Raising a lower bound with T1 and T2 operators, a few at a time: one C=C bond of the molecule CC=CN=O with its C1–C2–C3–N dihedral at 150°

The molecule C₃H₅NO (SMILES CC=CN=O, with its heavy atoms numbered from the left), turned about its C2–C3 bond so that the dihedral C1–C2–C3–N is 150° (from 167°). Bond lengths in Å: C2–C3 1.35. We keep 4 electrons in 4 atom-centred combinations of RHF/6-31G orbitals, and freeze the other 34. They are 1 = sp(C2→C3), 2 = sp(C3→C2), 3 = p(C2), 4 = p(C3).

Let a_p and b_p remove an up and a down electron from orbital p, and E_pq = a_p†a_q + b_p†b_q. Then H = Σ h_pq E_pq + ½ Σ (pq|rs) (E_pq E_rs − δ_qr E_ps) is defined by these rounded integrals, with h_pq = h_qp and (pq|rs) = (qp|rs) = (rs|pq). Any others are set to zero. That can drop small repulsion integrals, apart from their mean field, which we add to h. With that and the rounding, this H is only a model of the active space. Energies are in millihartree.
h11 = −1924, h22 = −1989, h33 = −1625, h44 = −1719, h12 = −647, h13 = −10, h14 = −1, h23 = −9, h24 = 1, h34 = −126
(11|11) = 840, (11|22) = 549, (11|33) = 616, (11|44) = 392, (22|22) = 843, (22|33) = 402, (22|44) = 599, (33|33) = 597, (33|44) = 322, (44|44) = 574
(12|12) = 15, (13|13) = 73, (14|14) = 3, (23|23) = 3, (24|24) = 69, (34|34) = 6
(11|12) = 22, (11|14) = −4, (11|23) = 3, (11|24) = 3, (11|34) = −14, (22|12) = 23, (22|13) = 2, (22|23) = 2, (22|24) = 8, (22|34) = −11, (33|13) = 3, (33|14) = −2, (33|23) = 3, (33|24) = 2, (33|34) = −17, (44|12) = 2, (44|13) = 2, (44|14) = 2, (44|24) = 7, (44|34) = −12
(12|34) = 5, (13|14) = 5, (13|23) = 4, (13|24) = 22, (14|23) = 2, (14|24) = 5, (23|24) = 5

E₀ is the lowest energy of this finite-basis H for 4 electrons with total spin 0. ⟨H⟩ is linear in the moments γ_pq = ⟨E_pq⟩ and Γ(pq|rs) = ⟨E_pq E_rs⟩ − δ_qr γ_ps, the spin-free one- and two-electron reduced density matrices (RDMs). As H is real, we can take the state to be real, with γ_pq = γ_qp and Γ(pq|rs) = Γ(rs|pq) = Γ(qp|sr). Minimizing ⟨H⟩ over all values of the moments that meet a chosen set of necessary conditions is a semidefinite program, and gives a lower bound (the variational 2-RDM method, or bootstrap).

Our operators are the excitations E_pq, the triplet excitations M_pq = √6 b_p†a_q, the singlet pairs S_pq = b_q a_p + b_p a_q, the triplet pairs T_pq = √6 a_q a_p, the hole pairs S† and T†, and c_p = √2 a_p and c†. The square roots only clear fractions. Averaging a state over all directions of its spin leaves γ and Γ unchanged, so we always do so, for trial states too. Then γ and Γ determine the averages of our operators' products, through ⟨a_p†a_q⟩ = γ_pq/2, ⟨a_p†b_r†b_s a_q⟩ = [2Γ(pq|rs) + Γ(ps|rq)]/6 and ⟨a_p†a_r†a_s a_q⟩ = [Γ(pq|rs) − Γ(ps|rq)]/6, and the same with a and b exchanged.

The N-representability conditions that we impose are:
- Sum rules, two for the number of electrons and one for the total spin: Σ γ_pp = 4, Σ_r Γ(pq|rr) = 3γ_pq and Σ_r Γ(pr|rq) = 0.
- The square O†O has ⟨O†O⟩ ≥ 0 for every real combination O of the operators in a chosen basis, so that their moment matrix ⟨A†B⟩ is positive semidefinite. It has a block for each type of operator, and the constant 1 counts as type E. Complete blocks give the P (S, T), Q (S†, T†) and G (E, M) conditions.

For a cubic operator O, the three-body terms cancel in the anticommutator {O†, O} = O†O + OO†, which we take as its square. So ⟨{O†, O}⟩ ≥ 0 is one more condition on the same moments (Erdahl). Cubic operators in the basis get blocks of their own, with entries ⟨{A†, B}⟩. The blocks Ec and Ma hold the products E_pq c_r (spin 1/2) and M_pq a_r (spin 3/2), and if complete they give the T2 condition. Sc and Ta hold S_pq c_r (spin 1/2) and T_pq a_r (spin 3/2), and give T1. Not all are independent, as S_pq c_r + S_qr c_p + S_rp c_q = 0.

This H is small enough to diagonalize, so we do that first. To make a trial state, we take the main kets of the exact lowest state, and optimize and round their amplitudes. This trial state, which we don't normalize, gives an upper bound. In its kets, pq creates the singlet pair a_p†b_q† + a_q†b_p†, and pp creates a_p†b_p†.
ψ = 500|12 34⟩ + 465|11 44⟩ + 447|22 34⟩ + 438|12 44⟩ + 413|11 34⟩ + 329|22 44⟩ + 309|22 33⟩ + 272|12 33⟩ + 192|11 33⟩ + 34|13 24⟩ − 21|33 44⟩ − 20|11 22⟩ + 14|23 44⟩ + 13|13 44⟩ − 10|11 24⟩ − 9|11 23⟩ + 9|13 22⟩ + 9|14 22⟩ − 8|24 33⟩ − 7|14 33⟩
Its energy is U ≈ −5808.145, and its correlation energy, counted from the determinant of its most occupied natural orbitals, is 44. The orbitals hold 1.00, 1.00, 0.84 and 1.16 electrons. By the gap we mean U minus the lower bound, and by a gain or loss a rise or fall of the lower bound. We also use E₀ to judge our progress and decide when to stop.

We start with every linear and quadratic operator in the basis. The bound is then −5809.021.

At each step we look for single operators or small groups that would rule out the current minimizer, and shortlist them, mainly by cheap estimates that use ψ. We try each candidate by solving again, and keep the one that raises the bound most per operator. Those that we show or work through are picked afterwards: the winner, and a sample that favours large gains and violations. Choices are made before rounding, and ties or very near ties are broken arbitrarily. Gains, losses and computed bounds follow from the rounded gaps, so a very small gain or loss shows as zero. Moments, matrix entries, weights and other diagnostics are each rounded from unrounded values, so they can disagree in the last digits, or show as zero when small. Numbers are computed in floating point unless they are called proved. Proved bounds are rounded outwards, and the windows between them come from the printed numbers, as do percentages. By the minimizer we mean the optimal moments, taken near their analytic centre if they aren't unique.

The dual solution is a certificate: it writes ⟨H⟩ as the bound plus nonnegative terms, such as weighted squares. A term's slack is its value in ψ, so the slacks add up to the gap and show where the bound, or ψ, falls short. In a tight certificate, an operator's square can therefore have a large weight only if the operator nearly annihilates ψ. A certificate's split into squares isn't unique, so squares that we quote in different places can come from different splits. If a square averages to −v at the minimizer, forcing it up to zero should raise the bound by about kv²/2, where k is its stiffness. A new operator often gains more than that, since it allows other squares too. One extra solve gives the stiffness of every square: 1/k = gᵀ(∇²Φ)⁻¹g, where g is the gradient of that average with respect to the independent moments, and Φ = −μ Σ log det is the interior-point solver's barrier, summed over the blocks and scalar inequalities, at the central path's point with μ = gap/200.

Step 1. The gap is 0.876. We try 22 candidates, and show 8.
Slack in each block or other part of the certificate, leaving out any that rounds to zero: E 0.71, M 0.06, S 0.01, S† 0.02, T 0.04, T† 0.04.
(a) The minimizer has Γ(44|44) = 0.524 (0.532 in ψ). For A = S44c1, B = S34c2 and C = S44c2,
⟨{A†, A}⟩ = 8 − 4γ11 − 8γ44 + 4Γ(11|44) + 4Γ(44|44) = 1.7079
⟨{A†, B}⟩ = 2Γ(12|43) = 2.0429, ⟨{B†, B}⟩ = 4 − 2γ22 − 2γ33 − 2γ44 + Γ(22|33) + Γ(22|44) + 2Γ(33|44) + 2Γ(34|43) = 2.536
⟨{A†, C}⟩ = −4γ12 + 4Γ(12|44) = 0.632, ⟨{B†, C}⟩ = −4γ34 + 2Γ(22|34) + 4Γ(34|44) = 0.439, ⟨{C†, C}⟩ = 8 − 4γ22 − 8γ44 + 4Γ(22|44) + 4Γ(44|44) = 1.21
So O = A − 0.76B − 0.25C has ⟨{O†, O}⟩ = −0.0061, against 0.0020 in ψ.
Adding S34c2, S44c1 and S44c2 would give the enlarged matrix the lowest eigenvalue −0.0039, whose eigenvector's square has stiffness 5800, which suggests a gain of 0.044. They gain 0.077, though none of them helps alone.
(b) The minimizer has Γ(33|44) = 0.636 (0.630 in ψ) and Γ(34|43) = 0.632 (0.625 in ψ; coefficient 6 in ⟨H⟩, counting every term with this moment). For A = M31a4, B = M42a4, C = M41a3 and D = M42a3,
⟨{A†, A}⟩ = 3γ33 − 2Γ(11|33) + Γ(11|44) − Γ(13|31) − Γ(14|41) − 2Γ(33|44) − Γ(34|43) = 1.2807
⟨{A†, B}⟩ = −2Γ(12|43) − Γ(13|42) = −1.5638, ⟨{B†, B}⟩ = 3γ44 − Γ(22|44) − 2Γ(24|42) − 3Γ(44|44) = 1.982
⟨{A†, C}⟩ = −3Γ(34|34) = −0.9598, ⟨{B†, C}⟩ = Γ(12|34) − Γ(14|32) = 1.261, ⟨{C†, C}⟩ = 3γ44 + Γ(11|33) − 2Γ(11|44) − Γ(13|31) − Γ(14|41) − 2Γ(33|44) − Γ(34|43) = 0.907
⟨{A†, D}⟩ = 0, ⟨{B†, D}⟩ = Γ(22|34) − Γ(23|42) − 3Γ(34|44) = −0.305, ⟨{C†, D}⟩ = Γ(12|33) − 2Γ(12|44) − Γ(13|32) − Γ(14|42) = −0.474, ⟨{D†, D}⟩ = 3γ44 + Γ(22|33) − 2Γ(22|44) − Γ(23|32) − Γ(24|42) − 2Γ(33|44) − Γ(34|43) = 1.281
So O = A + 0.55B + 0.45C + 0.3D has ⟨{O†, O}⟩ = −0.0092, against 0.0041 in ψ.
Adding M31a4, M41a3, M42a3 and M42a4 would give eigenvalue −0.0058 and stiffness 2800, so we expect 0.047. They gain 0.187.
Gains from other candidates: E14c3, E14c4, E23c3 and E24c4 → 0.033; M31a3, M31a4, M32a4 and M42a3 → 0.163; M31a4, M32a3 and M32a4 → 0.085; M41a3, M41a4 and M42a3 → 0.083; S14c3, S33c2, S44c1 and S44c2 → 0.138; S23c4, S33c1, S33c2 and S44c1 → 0.109.
We keep M31a4, M41a3, M42a3 and M42a4. To see why M31a4 and M42a4 go together, note that M31a4|11 44⟩ = −M42a4|12 34⟩. These kets have amplitudes 465 and 500 in ψ, so they cancel in M31a4 + 0.93 M42a4. Its square averages to 0.085 in ψ, against 1.3 for M31a4 alone. The new certificate has M42a4 in the square of M31a4 + 0.67 M42a4 + 0.26 M41a3 + 0.25 M42a3, with weight 51.

Step 2. The gap is 0.689. We try 28 candidates, and show 7.
Terms with most slack, taking at most one from each block: the square of E22 + 0.64 E44 − 0.57 E21 − 1.35 + … with weight 349 has 0.20; the square of M31a4 + 0.67 M42a4 + 0.26 M41a3 + 0.25 M42a3 with weight 51 has 0.07; the square of T12 + T34 + … with weight 47 has 0.039.
(a) The minimizer has Γ(34|43) = 0.630 (0.625 in ψ; coefficient 6 in ⟨H⟩) and Γ(14|41) = −0.5679 (−0.5711 in ψ; coefficient 3 in ⟨H⟩). For A = M13a4, B = M41a3, C = M42a4 and D = M22a3,
⟨{A†, A}⟩ = 3γ11 − 2Γ(11|33) − 2Γ(11|44) − Γ(13|31) − Γ(14|41) + Γ(33|44) − Γ(34|43) = 0.00121
⟨{A†, B}⟩ = 3Γ(14|14) = −0.0148, ⟨{B†, B}⟩ = 3γ44 + Γ(11|33) − 2Γ(11|44) − Γ(13|31) − Γ(14|41) − 2Γ(33|44) − Γ(34|43) = 0.91
⟨{A†, C}⟩ = −Γ(13|24) − 2Γ(14|23) = −0.0301, ⟨{B†, C}⟩ = Γ(12|34) − Γ(14|32) = 1.261, ⟨{C†, C}⟩ = 3γ44 − Γ(22|44) − 2Γ(24|42) − 3Γ(44|44) = 1.98
⟨{A†, D}⟩ = 2Γ(12|24) + Γ(14|22) = −0.0429, ⟨{B†, D}⟩ = −2Γ(12|24) − Γ(14|22) = 0.04, ⟨{C†, D}⟩ = −Γ(23|44) − 2Γ(24|43) = 0.04, ⟨{D†, D}⟩ = 3γ22 − 3Γ(22|22) − Γ(22|33) − 2Γ(23|32) = 1.58
So O = A − 0.05B + 0.04C + 0.03D has ⟨{O†, O}⟩ = −0.00050, against 0.0010 in ψ.
Adding M13a4 and M22a3 would give eigenvalue −0.0019 and stiffness 14000, so we expect 0.025. They gain 0.081, and separately they gain 0.001 and 0.034.
(b) The minimizer has Γ(13|24) = 0.008 (0.013 in ψ; coefficient 44 in ⟨H⟩) and Γ(34|43) = 0.630 (0.625 in ψ; coefficient 6 in ⟨H⟩). For A = M13a4 and B = M11a2,
⟨{A†, A}⟩ = 3γ11 − 2Γ(11|33) − 2Γ(11|44) − Γ(13|31) − Γ(14|41) + Γ(33|44) − Γ(34|43) = 0.0012
⟨{A†, B}⟩ = Γ(13|24) − Γ(14|23) = −0.0036, ⟨{B†, B}⟩ = 3γ11 − 3Γ(11|11) − Γ(11|22) − 2Γ(12|21) = 0.0060
So O = A + 0.5B has ⟨{O†, O}⟩ = −0.00090, against 0.00038 in ψ.
Adding M11a2 and M13a4 would give eigenvalue −0.0012 and stiffness 230000, so we expect 0.17. They gain 0.189, and separately they gain 0.003 and 0.001.
Gains from other candidates: M11a3 → 0.034; M13a4 and M21a4 → 0.086; M21a4 → 0.039; M22a3 → 0.034; M43a4 → 0.006.
We keep M11a2 and M13a4. The new certificate has M11a2 in the square of M11a2 + M13a4 − 0.17 M42a4 − 0.023 M42a3 + …, with weight 115, and its cross terms with M11a2 supply −5.3 of the coefficient −28 of Γ(11|34) in ⟨H⟩.

Step 3. The gap is 0.500. We try 22 candidates, and show 10.
Terms with most slack: the square of E22 + 0.6 E44 + 0.54 E12 − 1.38 + … with weight 397 has 0.20; the square of M31a4 + 0.72 M42a4 − 0.61 M11a2 − 0.6 M13a4 + … with weight 53 has 0.07.
(a) The minimizer has Γ(34|43) = 0.6280 (0.6253 in ψ; coefficient 6 in ⟨H⟩) and Γ(13|24) = 0.0109 (0.0128 in ψ; coefficient 44 in ⟨H⟩). For A = M13a4, B = M11a2 and C = M21a4,
⟨{A†, A}⟩ = 3γ11 − 2Γ(11|33) − 2Γ(11|44) − Γ(13|31) − Γ(14|41) + Γ(33|44) − Γ(34|43) = 0.00230
⟨{A†, B}⟩ = Γ(13|24) − Γ(14|23) = −0.00342, ⟨{B†, B}⟩ = 3γ11 − 3Γ(11|11) − Γ(11|22) − 2Γ(12|21) = 0.0054
⟨{A†, C}⟩ = −3Γ(12|13) = −0.048, ⟨{B†, C}⟩ = −3Γ(12|42) = 0.037, ⟨{C†, C}⟩ = 3γ22 − 2Γ(11|22) + Γ(11|44) − Γ(12|21) − Γ(14|41) − 2Γ(22|44) − Γ(24|42) = 1.53
So O = A + 0.5B + 0.02C has ⟨{O†, O}⟩ = −0.00034, against 0.00018 in ψ.
Adding M21a4 would give eigenvalue −0.0019 and stiffness 38000, so we expect 0.069. It gains 0.091.
(b) The minimizer has Γ(34|43) = 0.6280 (0.6253 in ψ; coefficient 6 in ⟨H⟩) and Γ(13|24) = 0.0109 (0.0128 in ψ; coefficient 44 in ⟨H⟩). For A = M13a4, B = M11a2 and C = M11a3,
⟨{A†, A}⟩ = 3γ11 − 2Γ(11|33) − 2Γ(11|44) − Γ(13|31) − Γ(14|41) + Γ(33|44) − Γ(34|43) = 0.00230
⟨{A†, B}⟩ = Γ(13|24) − Γ(14|23) = −0.00342, ⟨{B†, B}⟩ = 3γ11 − 3Γ(11|11) − Γ(11|22) − 2Γ(12|21) = 0.0054
⟨{A†, C}⟩ = 3Γ(11|14) + Γ(13|34) − Γ(14|33) = 0.0475, ⟨{B†, C}⟩ = −Γ(11|23) − 2Γ(12|31) = −0.038, ⟨{C†, C}⟩ = 3γ11 − 3Γ(11|11) − Γ(11|33) − 2Γ(13|31) = 1.72
So O = A + 0.5B − 0.02C has ⟨{O†, O}⟩ = −0.00022, against 0.00018 in ψ.
Adding M11a3 would give eigenvalue −0.0018 and stiffness 48000, so we expect 0.078. It gains 0.086.
Gains from other candidates: M12a3 → 0.022; M12a4 → 0.070; M21a3 → 0.021; M22a3 → 0.085; M22a4 → 0.027; M33a4 → 0.013; M41a2 → 0.016; M41a4 → 0.016.
We keep M21a4, which takes two electrons from sp(C2→C3) and p(C3) and puts one into sp(C3→C2).

Step 4. The gap is 0.409. We try 22 candidates, and show 8.
add | lowest eigenvector of the enlarged matrix | eigenvalue −v | eigenvector's square in ψ | k | kv²/2 | gain
M11a4 | 0.8 M11a2 + 0.5 M13a4 + 0.2 M41a3 − 0.017 M11a4 + … | −0.00044 | 0.00034 | 130000 | 0.013 | 0.029
M12a3 | 0.8 M11a2 + 0.5 M13a4 + 0.1 M41a3 − 0.017 M12a3 + … | −0.00044 | 0.00034 | 130000 | 0.013 | 0.029
M12a4 | 0.9 M13a4 + 0.2 M11a2 + 0.2 M31a4 + 0.04 M12a4 + … | −0.000085 | 0.000092 | 710000 | 0.003 | 0.005
M21a2 | 0.6 M31a4 + 0.4 M42a4 − 0.4 M21a2 + 0.3 M11a2 + … | −0.00081 | 0.00038 | 40000 | 0.013 | 0.034
M22a4 | 0.9 M11a2 + 0.5 M13a4 + 0.2 M41a3 + 0.016 M22a4 + … | −0.00044 | 0.00034 | 130000 | 0.013 | 0.029
M31a3 | 0.6 M31a4 + 0.5 M42a4 + 0.4 M42a3 + 0.2 M31a3 + … | −0.00025 | 0.00020 | 150000 | 0.005 | 0.013
M41a4 | 0.5 M11a2 − 0.5 M42a3 + 0.5 M41a4 + 0.4 M31a4 + … | −0.0011 | 0.00008 | 21000 | 0.013 | 0.020
M43a4 | 0.8 M13a4 − 0.5 M31a4 − 0.3 M42a4 − 0.3 M43a4 + … | −0.00021 | 0.00014 | 48000 | 0.001 | 0.003
We keep M21a2, which takes two electrons from sp(C2→C3) and sp(C3→C2) and puts one into sp(C3→C2). The new certificate has M21a2 in the square of M13a4 + 0.53 M31a4 + 0.44 M11a2 − 0.19 M21a2 + …, with weight 81, and its cross terms with M21a2 supply 40 of the coefficient 46 of Γ(12|22) in ⟨H⟩.

Step 5. The gap is 0.375. We try 22 candidates, and show 8.
add | eigenvector | −v | in ψ | k | kv²/2 | gain
M11a4 | 0.7 M11a2 − 0.4 M42a4 − 0.4 M31a4 − 0.015 M11a4 + … | −0.00024 | 0.000050 | 520000 | 0.015 | 0.021
M12a3 | 0.7 M11a2 − 0.4 M42a4 − 0.4 M31a4 − 0.014 M12a3 + … | −0.00021 | 0.000048 | 700000 | 0.015 | 0.019
M12a4 | 0.9 M13a4 + 0.3 M11a2 + 0.2 M31a4 + 0.06 M12a4 + … | −0.00014 | 0.000044 | 440000 | 0.004 | 0.009
M21a3, M23a4, M32a4 | 0.8 M23a4 − 0.3 M21a2 + 0.3 M42a3 + 0.3 M32a4 + … | −0.0028 | 0.00029 | 15000 | 0.059 | 0.091
M22a4 | 0.7 M11a2 − 0.4 M42a4 − 0.4 M31a4 + 0.014 M22a4 + … | −0.00024 | 0.000052 | 500000 | 0.014 | 0.021
M23a4, M32a4 | 0.8 M23a4 + 0.4 M11a2 + 0.3 M42a3 + 0.2 M32a4 + … | −0.0016 | 0.0012 | 13000 | 0.017 | 0.031
M32a4 | 0.8 M11a2 + 0.4 M13a4 − 0.3 M21a2 + 0.1 M32a4 + … | −0.00036 | 0.00012 | 85000 | 0.006 | 0.015
M41a2 | 0.6 M31a4 + 0.5 M41a2 + 0.4 M42a4 + 0.4 M13a4 + … | −0.00038 | 0.00033 | 11000 | 0.001 | 0.008
We keep M21a3, M23a4 and M32a4.

Step 6. The gap is 0.284. We try 19 candidates.
Terms with most slack: the square of E22 + 0.65 E12 − 0.65 E21 − 1.14 + … with weight 300 has 0.16; the square of S24† + 0.82 S14† + 0.76 S13† + 0.68 S23† + … with weight 65 has 0.033.
As a check, we then solve for each operator not yet in block Ma, with these gains: M11a3 → 0.011; M11a4 → 0.022; M12a3 → 0.019; M12a4 → 0.012; M22a3 → 0.010; M22a4 → 0.021; M31a2 → 0.006; M31a3 → 0.010; M32a3 → 0.000; M33a4 → 0.010; M41a2 → 0.011; M41a4 → 0.010; M43a4 → 0.007.
The best of these is also the best of our candidates. We keep M11a4, which takes two electrons from sp(C2→C3) and p(C3) and puts one into sp(C2→C3).

Step 7. The gap is 0.262. We try 15 candidates, and show 7.
Gains from some candidates: M12a3 → 0.003; M22a4 → 0.004; M31a2 → 0.003; M31a3 → 0.004; M33a4 → 0.004; M41a2 → 0.005; M41a4 → 0.004.
A larger group can help where its members can't. So when progress is slow, we may also add many of a block's operators at once, and repeatedly drop those that the certificate needs least. Of the groups along the way that are small enough for one step (never over 14) and keep over 15% of the gain that the pruning starts with, we take the one that gains most per operator. Blocks that are hardly violated or lack fewer than four operators are left out. A dash means that the operators added gain too little to be worth pruning, or that pruning left no such group.
block | lowest eigenvalue if complete | missing operators | gain from all | group left by pruning | its gain | per operator
Ec | −0.0017 | 64 | 0.257 | – | – | –
Ma | −0.0015 | 12 | 0.022 | M12a3, M22a3, M33a4, M43a4 | 0.017 | 0.0043
Sc | −0.0018 | 24 | 0.022 | S11c2, S11c3, S11c4, S13c2, S14c2, S14c3, S22c3, S22c4, S23c1, S24c1, S33c2, S44c1, S44c2, S44c3 | 0.018 | 0.0013
We keep M41a2, which takes two electrons from sp(C2→C3) and sp(C3→C2) and puts one into p(C3).

With 13 operators added, the bound is −5808.402 and the gap is 0.257. We stop here, after trying two more steps and undoing them, because they gain little per operator. The first one's best candidate, M12a4, M22a3, M33a4 and M43a4, found by adding many operators at once and pruning them, would gain 0.015, which is only 0.0038 per operator.

To judge what completing one block would gain, we can add up kv²/2 over the negative eigenvectors that it would have at the last minimizer:
block | lowest eigenvalue | Σ kv²/2 | gain
Ec | −0.0014 | 0.10 | 0.252
Ma | −0.00095 | 0.011 | 0.017
Sc | −0.0011 | 0.011 | 0.017
Ta | 0 | 0 | 0.000
Completing every cubic block would leave a gap of 0.005.

To see which of the first 6 choices still matter, we take each out of the final basis in turn:
operators | gain when added | loss if removed now
M31a4, M41a3, M42a3, M42a4 | 0.187 | 0.517
M11a2, M13a4 | 0.189 | 0.146
M21a4 | 0.091 | 0.052
M21a2 | 0.034 | 0.047
M21a3, M23a4, M32a4 | 0.091 | 0.090
M11a4 | 0.022 | 0.016

A cheaper search takes the candidate with the highest score per operator at each step, without trying the others. Let −v be the lowest eigenvalue that the candidate's block would have at the minimizer, and s the average in ψ of that eigenvector's square. To offset the factors √6, we divide the violations in blocks Ma and Ta by 1.5 before comparing them. From the same start, each score picks up to 13 operators, and stops sooner if it finds no candidate that fits. These are its picks, and the gap after each:
By the violation v: S14c3, S33c2, S44c1 and S44c2 → 0.738; S24c3 → 0.705; S22c1 → 0.621; S34c2 → 0.484; S22c3 → 0.429; S11c2 → 0.397; S44c3 → 0.386; S13c4 → 0.317; S13c2 and S33c1 → 0.260.
By the relative violation v/(v + s): M31a2 and M33a4 → 0.806; M22a4 → 0.777; M41a3 → 0.770; M23a4 → 0.767; M41a4 and M42a3 → 0.579; M13a4 → 0.563; M11a2 → 0.556; M21a2 → 0.548; M32a4 → 0.462; M11a3 → 0.445; M21a3 → 0.407.
By their product v²/(v + s): S14c3, S33c2, S44c1 and S44c2 → 0.738; S24c3 → 0.705; S22c1 → 0.621; S23c4 → 0.484; S22c3 → 0.429; S11c2 → 0.397; S11c4 and S33c1 → 0.279; S13c2 and S33c4 → 0.265.
By the estimate kv²/2, capped at gap × v/(v + s): M31a2 and M33a4 → 0.806; M31a3, M32a4, M41a3 and M42a3 → 0.673; M31a4 and M41a4 → 0.486; M21a3 → 0.457; M12a3 → 0.406; M43a4 → 0.359; M11a4 and M12a4 → 0.332.
The search above left 0.257 after 13 operators.

The sum-of-squares certificate for the conditions that we chose, rounded to rational numbers and verified in exact arithmetic, proves E₀ ≥ −5808.403. These are some of its main squares:
weight | operator | slack
319 | E22 + 0.64 E12 − 0.63 E21 − 1.15 + … | 0.156
107 | S12 − 0.56 S22 − 0.56 S11 − 0.13 S33 + … | 0.013
134 | M21a2 − 0.29 M13a4 + 0.26 M23a4 − 0.22 M42a3 + … | 0.002
110 | M23a4 − 0.25 M11a2 + 0.15 M32a4 + 0.13 M42a3 + … | 0.0004
95 | M11a2 − 0.34 M42a4 − 0.24 M31a4 + 0.2 M41a3 + … | 0.002
54 | M31a4 + 0.67 M42a4 − 0.27 M13a4 + 0.23 M41a3 + … | 0.003
The operator E22 − E21 takes an electron from the antibonding combination of sp(C3→C2) and sp(C2→C3), φ2 − φ1 (where φ_p is orbital p), which holds only 0.014 electrons. So its square averages to only 0.039 in ψ, against 1.5 for E22 alone.
The operator S12 − S22 takes an electron from the antibonding combination of sp(C2→C3) and sp(C3→C2), φ1 − φ2, which holds only 0.014 electrons. So its square averages to only 0.025 in ψ, against 1.1 for S12 alone.

With the trial state, we have proved −5808.403 ≤ E₀ ≤ −5808.145, a window of 0.258, or 0.59% of ψ's correlation energy. Our earlier diagonalization gave E₀ ≈ −5808.146, so the lower bound is off by 0.257 and the upper by 0.001.